Charge transfer with three strictly correlated electrons on 8 sites of a triangular lattice

A finite lattice model has three electrons, at most one per site. Along two unit vectors at 60°, the sites are A (0,0), B (1,0), C (0,1), D (1,1), E (4,0), F (5,0), G (4,1), H (3,2):

  A B     E F
   C D     G
          H

The Coulomb pair energy 100/r is rounded to w = 100, 58, 50, 38, 33, 29, 28, 25, 23, 22, 20 at squared distances r² = 1, 3, 4, 7, 9, 12, 13, 16, 19, 21, 25. For 0 ≤ x ≤ 0.9 the mean occupations are ρ = A 0.3, B 0.5, C x, D 0.4, E 0.4, F 0.9 − x, G 0.3, H 0.2. A plan is a mixture of configurations (lists of occupied sites) with these means, and V(x) is the least mean repulsion of any plan.

The pair energies are
    B   C   D  E   F   G   H
A 100 100  58 25  20  22  23
B     100 100 33  25  28  29
C         100 28  22  25  28
D             38  28  33  38
E                100 100  58
F                    100  50
G                        100

Lower bounds. For a potential u on the sites, let c be the least of repulsion minus summed u over the 56 configurations. Averaging over a plan gives V(x) ≥ c + Σ u_i ρ_i(x), a line of slope u_C − u_F. Each u below is optimal at the stated x, and a configuration that attains c is in brackets.
1. At x = 0, u = (0, 14, 6, 22, 60, 52, 55, 6) has c = 106 − 74 = 32 (ADF) and Σuρ = 104.3 − 46x, so V ≥ 136.3 − 46x.
2. At x = 0.9, u = (108, 116, 153, 121, 16, 0, 8, 12) has c = 258 − 382 = −124 (ACD) and Σuρ = 150 + 153x, so V ≥ 26 + 153x.
3. Lines 1 and 2 cross at x ≈ 0.55, where u = (0, 47, 42, 49, 47, 32, 39, 0) has c = 121 − 96 = 25 (ADE) and Σuρ = 102.4 + 10x, so V ≥ 127.4 + 10x.
4. Lines 1 and 3 cross at x ≈ 0.16, where u = (0, 47, 39, 55, 60, 52, 55, 6) has c = 106 − 107 = −1 (ADF) and Σuρ = 134 − 13x, so V ≥ 133 − 13x.
5. Lines 2 and 3 cross at x ≈ 0.71, where u = (50, 58, 94, 62, 15, 0, 7, 11) has c = 153 − 159 = −6 (ACE) and Σuρ = 79.1 + 94x, so V ≥ 73.1 + 94x.
6. Lines 3 and 4 cross at x ≈ 0.24, where u = (3, 50, 42, 49, 54, 39, 42, 0) has c = 121 − 106 = 15 (ADE) and Σuρ = 114.8 + 3x, so V ≥ 129.8 + 3x.
7. Lines 3 and 5 cross at x ≈ 0.65, where u = (11, 58, 55, 62, 15, 0, 7, 11) has c = 121 − 88 = 33 (ADE) and Σuρ = 67.4 + 55x, so V ≥ 100.4 + 55x.
8. Lines 2 and 5 cross at x ≈ 0.80, where u = (51, 59, 96, 64, 16, 0, 8, 12) has c = 153 − 163 = −10 (ACE) and Σuρ = 81.6 + 96x, so V ≥ 71.6 + 96x.
9. Lines 3 and 6 cross at x ≈ 0.34, where u = (3, 50, 42, 49, 50, 35, 42, 0) has c = 121 − 102 = 19 (ADE) and Σuρ = 109.6 + 7x, so V ≥ 128.6 + 7x.

Upper bounds. At both ends, and wherever the highest line changes, a plan attains it:
x = 0: 0.2 ADF + 0.2 BFG + 0.2 BFH + 0.2 DEF + 0.1 AEG + 0.1 BEF costs 0.2·106 + 0.2·153 + 0.2·104 + 0.2·166 + 0.1·147 + 0.1·158 = 136.3.
Lines 1 and 4, x = 3.3/33 = 0.1: 0.3 ADF + 0.2 BEG + 0.2 BFH + 0.1 BFG + 0.1 CEF + 0.1 DEF costs 0.3·106 + 0.2·161 + 0.2·104 + 0.1·153 + 0.1·150 + 0.1·166 = 131.7.
Lines 4 and 6, x = 3.2/16 = 0.2: 0.3 ADF + 0.2 BEG + 0.2 BFH + 0.1 BDF + 0.1 CEF + 0.1 CEG costs 0.3·106 + 0.2·161 + 0.2·104 + 0.1·153 + 0.1·150 + 0.1·153 = 130.4.
Lines 6 and 9, x = 1.2/4 = 0.3: 0.3 ADF + 0.2 BFH + 0.2 CEG + 0.1 BCE + 0.1 BDF + 0.1 BEG costs 0.3·106 + 0.2·104 + 0.2·153 + 0.1·161 + 0.1·153 + 0.1·161 = 130.7.
Lines 9 and 3, x = 1.2/3 = 0.4: 0.2 ADF + 0.2 BCE + 0.2 BFH + 0.2 CEG + 0.1 ADG + 0.1 BDF costs 0.2·106 + 0.2·161 + 0.2·104 + 0.2·153 + 0.1·113 + 0.1·153 = 131.4.
Lines 3 and 7, x = 27/45 = 0.6: 0.2 ADF + 0.2 BCE + 0.2 BCG + 0.2 CEH + 0.1 ADG + 0.1 BDF costs 0.2·106 + 0.2·161 + 0.2·153 + 0.2·114 + 0.1·113 + 0.1·153 = 133.4.
Lines 7 and 5, x = 27.3/39 = 0.7: 0.3 BCE + 0.2 ADG + 0.1 ADF + 0.1 BCG + 0.1 BCH + 0.1 CDF + 0.1 CEH costs 0.3·161 + 0.2·113 + 0.1·106 + 0.1·153 + 0.1·157 + 0.1·150 + 0.1·114 = 138.9.
Lines 5 and 8, x = 1.5/2 = 0.75: 0.3 BCE + 0.25 ADG + 0.15 BCH + 0.15 CDF + 0.05 ACE + 0.05 BCG + 0.05 CEH costs 0.3·161 + 0.25·113 + 0.15·157 + 0.15·150 + 0.05·153 + 0.05·153 + 0.05·114 = 143.6.
Lines 8 and 2, x = 45.6/57 = 0.8: 0.3 BCE + 0.2 ADG + 0.2 BCH + 0.1 ACE + 0.1 CDF + 0.1 CDG costs 0.3·161 + 0.2·113 + 0.2·157 + 0.1·153 + 0.1·150 + 0.1·158 = 148.4.
x = 0.9: 0.3 BCE + 0.2 BCH + 0.2 CDG + 0.1 ACD + 0.1 ACE + 0.1 ADG costs 0.3·161 + 0.2·157 + 0.2·158 + 0.1·258 + 0.1·153 + 0.1·113 = 163.7.
Mixing neighbouring plans attains it in between, so V is exact throughout. Its greatest sag below its end-to-end chord is 21.17, and relative to that the largest gap was 105% with 2 lines, 25% with 3 or 4, 9.9% with 5 or 6 and 0.81% with 7 or 8.

At a kink two potentials are optimal, so their difference stops a combination of counts n from fluctuating:
x | slope | in every optimal plan
0.1 | −46 → −13 | n(BCD) = 1
0.2 | −13 → 3 | 9n(ABC) − 7n(FG) = 2
0.3 | 3 → 7 | n(EF) = 1
0.4 | 7 → 10 | n(CDH) = 1
0.6 | 10 → 55 | 45n(CD) + 43n(ABH) = 88
0.7 | 55 → 94 | n(AC) = 1
0.75 | 94 → 96 | n(CD) − n(F) = 1
0.8 | 96 → 153 | n(ABCD) = 2
For any bias b between 96 and 153, V(x) − bx is least at x = 0.8.